The 0–0 Franck–Condon factor for ⁷⁵As³⁵Cl → ⁷⁵As³⁵Cl⁺

In the photoionization of ⁷⁵As³⁵Cl, each electronic state has a vibrational Hamiltonian H = −B d²/dρ² + V on ρ = r/rₑ > 0, where r is the bond length and z = 1 − 1/ρ. In cm⁻¹, for the reduced mass 23.841 u, without rotation or electron spin:

⁷⁵As³⁵Cl (³Σ⁻): rₑ = 2.165 Å, B = 0.1509, V = 303400z² − 362000z³ − 359000z⁴ − 1130000z⁵ + 22000000z⁶, fitted to CCSD(T)/def2-TZVPP energies from 1.96 to 2.48 Å.
⁷⁵As³⁵Cl⁺ (²Π): rₑ = 2.05 Å, B = 0.1683, V = 415300z² − 483000z³ − 516000z⁴ − 1279000z⁵ + 30000000z⁶, fitted to CCSD(T)/def2-TZVPP energies from 1.86 to 2.33 Å.

Outside those ranges each V is only made to keep a single well. These rounded numbers define the problem. Use energy bounds to enclose q, the squared overlap in r of the two exact ground states. All claims are about this model, not about experiment.

Bounds, including any figure marked "at least", are rounded outwards (lower ones down, upper ones up), with Eckart's ε − L and α rounded up, and β − L down. Percentages, ratios and ⟨V⟩ (as ε less the kinetic energy) come from the printed numbers, but ε − L for several functions does not.

If a trial state has energy ε, and L ≤ E₀ and ε < β ≤ E₁, then Eckart's inequality limits its angle α from the ground state: sin²α ≤ (ε − L)/(β − L), in radians. A better L is Temple's, ε − σ²/(β − ε), where σ² is the energy variance. Kratzer's potential D(z − η)² supplies a first L, and β, through its levels D(1 − η)²(1 − g/n²), with g = D/B and n = v + ½ + √(g + ¼).

For ⁷⁵As³⁵Cl, V ≥ 243200(z − 0.00026)² − 0.09 (g = 1611700) gives L = 191.3, and V ≥ 242000z² gives β = 572.3. The state ρ^1415.9 exp(−1414ρ) has kinetic energy 0.1509·1414²/2830.8 = 106.5808 and ⟨V⟩ ≈ 106.9820, so ε ≤ 213.5628. Then sin²α ≤ 22.3/381.0, and α ≤ 0.245. Its energy variance is 35.40, so Temple's bound is L = 213.4640, which gives sin²α ≤ 0.0988/358.8 and α ≤ 0.0166. On a grid, uncertified, α = 0.0047.

For ⁷⁵As³⁵Cl⁺, V ≥ 335200z² (g = 1991700) gives L = 237.4, and V ≥ 335000z² gives β = 711.2. The state ρ^1568.88 exp(−1567ρ) has kinetic energy 0.1683·1567²/3136.76 = 131.747 and ⟨V⟩ ≈ 132.177, so ε ≤ 263.924. Then sin²α ≤ 26.6/473.8, and α ≤ 0.240. Its energy variance is 46.05, so Temple's bound is L = 263.820, which gives sin²α ≤ 0.104/447.3 and α ≤ 0.0153. On a grid, uncertified, α = 0.0043.

In r the trial states decay as exp(−653.11778r) and exp(−764.39024r), and peak at 2.1679 and 2.0525 Å. With I(n, k) = Γ(n)/kⁿ their overlap is

I(2985.78, 1417.50802)/√(I(2832.8, 1306.23556)·I(3138.76, 1528.78048)) ≈ 0.32770 ≈ cos 1.23693.

Angles between states obey the triangle inequality, so with Temple's bounds the exact states are 1.23693 ± 0.0319 apart, and 0.088 ≤ q ≤ 0.128. The table's later rows mix in neighbouring powers of ρ, equally on both sides, and θ is the angle between the two trial states.

functions | L from | ε − L of ⁷⁵As³⁵Cl | α of ⁷⁵As³⁵Cl | ε − L of ⁷⁵As³⁵Cl⁺ | α of ⁷⁵As³⁵Cl⁺ | θ | q | width/0.1075064 | time
1 | Kratzer | 22.3 | 0.245 | 26.6 | 0.240 | 1.2369 | [0.00, 0.54] | 502% | –
1 | Temple | 0.0988 | 0.0166 | 0.104 | 0.0153 | 1.23693 | [0.088, 0.128] | 37% | 5 ms
3 | Temple | 0.0985 | 0.0166 | 0.103 | 0.0152 | 1.23704 | [0.088, 0.128] | 37% | 7 ms
5 | Temple | 2.94×10⁻⁵ | 0.000287 | 2.62×10⁻⁵ | 0.000243 | 1.2367548 | [0.10716, 0.10783] | 0.62% | 10 ms
7 | Temple | 6.59×10⁻⁷ | 4.29×10⁻⁵ | 5.99×10⁻⁷ | 3.66×10⁻⁵ | 1.23674296 | [0.107452, 0.107552] | 0.093% | 20 ms
9 | Temple | 4.36×10⁻⁹ | 3.49×10⁻⁶ | 3.56×10⁻⁹ | 2.83×10⁻⁶ | 1.236742366 | [0.1074984, 0.1075064] | 0.0074% | 30 ms

Three functions gain almost nothing over one. From 1 to 9 functions the sum of Temple's two gaps shrinks 2.6×10⁷-fold, but that of the angles, which go as their square roots, only 5000-fold. In the last row ⁷⁵As³⁵Cl contributes 55% of the total. Harmonic states exp(−a(r − rₑ)²/2), with a₁ = 302.515 and a₂ = 373.793 Å⁻² and centres 0.115 Å apart, would give q = [2√(a₁a₂)/(a₁ + a₂)]·exp(−0.115²a₁a₂/(a₁ + a₂)) ≈ 0.10896, too high by at least 0.0014. In the Franck–Condon approximation, at least 89.2% of the transitions leave ⁷⁵As³⁵Cl⁺ vibrationally excited. The nine functions put the zero-point energies in [213.53508, 213.53509] and [263.89396, 263.89397], so it changes by an amount in [50.35887, 50.35889] cm⁻¹.

Gaps and ratios use the printed bounds unless stated. Intermediate decimals and uncertified values are each rounded from full precision.